O(3) quantum rotors on the two-leg ladder

Each site of the infinite two-leg ladder has a unit vector n with 3 components, whose squared angular momentum L² has levels l(l + 1). A site has 2 leg bonds and 1 rung bond.
H = ½ Σ L_i² − 3 Σ_leg n_i·n_j − (3/2) Σ_rung n_i·n_j.
Bound the ground-state energy per site, e.

Bounds are rounded outwards (lower ones down, upper ones up). Gaps come from the printed bounds.

Write the coupling as −(15/4)n·γn, where the matrix γ has 0.4 on leg bonds and 0.2 on rung bonds. Then −1 ≤ γ ≤ 1, and dropping L² gives e ≥ −15/4. Next give each bond the share |γ_ij| of its ends' kinetic energy. Its ground state is rotation invariant, and there it is |γ_ij| times the pendulum L² − (15/2) cos θ, with cos θ = n_i·n_j, which is tridiagonal on the zonal harmonics C_l, since cos θ C_l = ((l + 1)C_(l+1) + l C_(l−1))/(2l + 1). Its off-diagonal entries are negative, so putting any positive numbers in place of the C_l bounds it by the least ratio of a row's value to its C_l. Successive ratios C_l/C_(l−1) = 0.553, 0.326, 0.209, 0.167, 1, 1, … give at least −4.153. The shares add up to ½ per site, so e ≥ −2.077.

Completing a square gives L_i² ≥ div F_i − F_i² for any tangent field F_i. For a matrix B = b(γ), let F_i be the part of (Bn)_i tangent to the sphere, and s = n_i·(Bn)_i. Then L_i² ≥ 2(B_ii − s) + s² − (Bn)_i², and s² − 2s ≥ −1. What is left of H is a quadratic form in unit vectors, which its extreme eigenvalue bounds, so
e ≥ tr b − 1/2 − ½ max(b² + (15/2)γ),
with the trace taken per site and the maximum over −1 ≤ γ ≤ 1. Closed walks, with steps u = 0.4 and v = 0.2, give tr γ² = 2u² + v² = 0.36, tr γ⁴ = 6u⁴ + 12u²v² + v⁴ = 0.232 and tr γ⁶ = 20u⁶ + 90u⁴v² + 30u²v⁴ + v⁶ = 0.181824, while tr γ = tr γ³ = tr γ⁵ = 0.
b = 2.23 − 1.68γ has tr b = 2.23 and b² + (15/2)γ = 4.9729 + 0.0072γ + 2.8224γ² ≤ 7.803, so e ≥ −2.172.
b = 2.7 − 1.67γ − 0.69γ² has tr b = 2.4516 and b² + (15/2)γ = 7.29 − 1.518γ − 0.9371γ² + 2.3046γ³ + 0.4761γ⁴ ≤ 7.616, so e ≥ −1.857.
b = 2.75 − 1.36γ − 0.68γ² − 0.45γ³ has tr b = 2.5052 and b² + (15/2)γ = 7.5625 + 0.02γ − 1.8904γ² − 0.6254γ³ + 1.6864γ⁴ + 0.612γ⁵ + 0.2025γ⁶ ≤ 7.568, so e ≥ −1.779.
The spherical model's b = √(7.5 − (15/2)γ) has tr b ≥ 2.5554 by Gauss quadrature, so e ≥ −1.695, which is the spin-wave energy less 1/2, but for rounding and the error of that quadrature.

From above, independent rotors with |ψ|² = exp(κ cos θ) have ⟨cos θ⟩ = m(κ) = coth κ − 1/κ and energy ¼κm − (15/4)m². At κ = 4.9, m = 0.79603 and e ≤ −1.401. The bound from a Jastrow state, |ψ|² = exp(−0.51 × potential energy), is only −0.743.

The table collects the lower bounds, by the degree of b. Gaps to −1.401 are relative to the best trial state's |e|, 1.401.
method | e ≥ | gap | seconds
single bonds | −2.077 | 48% | –
degree 1 | −2.172 | 55% | 0.006
degree 2 | −1.857 | 33% | 0.008
degree 3 | −1.779 | 27% | 0.01
degree 5 | −1.723 | 23% | 0.02
degree 8 | −1.707 | 22% | 0.07
square root | −1.695 | 21% | 0.1
So −1.695 ≤ e ≤ −1.401. Second-order perturbation theory gives −(9 + 1/2 × 9/4)/6 ≈ −1.688, which isn't excluded. Spin waves give −15/4 + 2.556 ≈ −1.19, above a trial state.

With the coupling scaled, and the better lower bound's gap relative to the size of the upper bound:
factor | e ≥ (bonds) | e ≥ (square root) | e ≤ | state | gap
1/8 | −0.0699 | −0.0396 | −0.0250 | Jastrow | 58%
1/4 | −0.250 | −0.158 | −0.089 | Jastrow | 78%
1/2 | −0.775 | −0.568 | −0.342 | product | 66%
2 | −5.03 | −4.39 | −4.01 | product | 9.5%
4 | −11.39 | −10.39 | −9.90 | product | 4.9%
16 | −52.54 | −50.28 | −49.42 | product | 1.7%